Frustrating spins 3/2 on a 7-site fragment of the face-centred cubic lattice

All 7 sites have spin s = 3/2. H = Σ J Sᵢ·Sⱼ over 12 bonds:
J = 1 on 1–3, 1–4, 2–5, 2–6, 3–7, 4–7, 5–7, 6–7
J = x on 3–4, 3–5, 4–6, 5–6
As x rises from 0, bound the first point x* at which the ground state's total spin changes.

Bounds are rounded outwards (lower ones down, upper ones up), and the intercepts and slopes of the states' lines are rounded up. Percentages come from the printed bounds.

Write H = A + xB. For x ≤ 0, Lieb–Mattis applies to the sublattices {1,2,7} and {3,4,5,6}, of spins 3×3/2 = 9/2 and 4×3/2 = 6, so S = 3/2. Let E be the lowest energy with S = 3/2, and F that of the other 10 sectors. Certified diagonalization (0.1 s) gives, at x = 0:
S | multiplets | energy ≥ | slope ⟨B⟩ ≤
1/2 | 210 | −19.962 | 5.001
3/2 | 364 | −21.986 | 8.395
5/2 | 426 | −20.362 | 8.545
7/2 | 400 | −18.155 | 8.640
9/2 | 315 | −15.336 | 8.750
The 6 sectors left out have energy ≥ −11.914.

Split B into solvable pieces, with S(…) summing spins:
  S(3,6)·S(4,5) ≥ −3×(3 + 1) = −12
So B ≥ −12. By Weyl, F ≥ −20.362 − 12x while E's state at x = 0 gives E ≤ −21.985 + 8.395x, so x* ≥ 1.623/20.395 ≥ 0.0795.

E and F are concave, so they lie above their chords and below their states' lines ⟨A⟩ + x⟨B⟩. The spin holds while one of E's lines is under F's chords, and has changed once one of F's lines is under E's chords. A coarse scan first finds the spin changed at x = 1, so start there.
x = 1: E ≥ −17.818 with line −11.785 − 6.032x, and F ≥ −17.898 (S = 1/2) with line −14.972 − 2.924x.
  −21.985 + 8.395x minus F's chord is −1.623 at 0 and 4.308 at 1, so x* ≥ 1×1.623/5.931 ≥ 0.27.
  −14.972 − 2.924x minus E's chord is 7.014 at 0 and −0.078 at 1, so x* ≤ 1×7.014/7.092 ≤ 0.99.
x = 0.5: E ≥ −17.944 with line −21.743 + 7.602x, and F ≥ −17.658 (S = 1/2) with line −18.794 + 2.275x.
  [0, 0.5] is safe: at worst, at 0.5, −17.942 < −17.658.
  −21.743 + 7.602x minus F's chord is −0.284 at 0.5 and 3.757 at 1, so x* ≥ 0.5 + 0.5×0.284/4.041 ≥ 0.53.
  −14.972 − 2.924x minus E's chord is 1.51 at 0.5 and −0.078 at 1, so x* ≤ 0.5 + 0.5×1.51/1.588 ≤ 0.98.
x = 0.8: E ≥ −16.628 with line −11.944 − 5.853x, and F ≥ −17.381 (S = 1/2) with line −15.513 − 2.333x.
  −21.743 + 7.602x minus F's chord is −0.284 at 0.5 and 1.7196 at 0.8, so x* ≥ 0.5 + 0.3×0.284/2.0036 ≥ 0.542.
  −18.794 + 2.275x minus E's chord is 0.2875 at 0.5 and −0.346 at 0.8, so x* ≤ 0.5 + 0.3×0.2875/0.6335 ≤ 0.637.
x = 0.6: E ≥ −17.201 with line −21.537 + 7.228x, and F ≥ −17.437 (S = 1/2) with line −18.717 + 2.136x.
  −21.537 + 7.228x minus F's chord is −0.265 at 0.5 and 0.2368 at 0.6, so x* ≥ 0.5 + 0.1×0.265/0.5018 ≥ 0.5528.
  −18.717 + 2.136x minus E's chord is 0.295 at 0.5 and −0.2344 at 0.6, so x* ≤ 0.5 + 0.1×0.295/0.5294 ≤ 0.5558.
x = 0.555: E ≥ −17.5301 with line −21.6456 + 7.4155x, and F ≥ −17.534 (S = 1/2) with line −18.7574 + 2.2044x.
  −21.6456 + 7.4155x minus F's chord is −0.27985 at 0.5 and 0.0040025 at 0.555, so x* ≥ 0.5 + 0.055×0.27985/0.2838525 ≥ 0.5542.
  −18.7574 + 2.2044x minus E's chord is 0.2888 at 0.5 and −0.003858 at 0.555, so x* ≤ 0.5 + 0.055×0.2888/0.292658 ≤ 0.5543.

So 0.5542 ≤ x* ≤ 0.5543. The width is 0.018% of the lower end, and Weyl's bound reached 14% of that end. To first order in x, S = 1/2 would cross at (−19.962 + 21.986)/(8.395 − 5.001) ≈ 0.596. Classical spins start to cant near 0.500. Further diagonalization finds a ground state with S = 1/2 at x = 0.556 and 1; S = 5/2 at x = 1.5; S = 7/2 at x = 2 and 3; S = 3/2 at x = 5 and 10.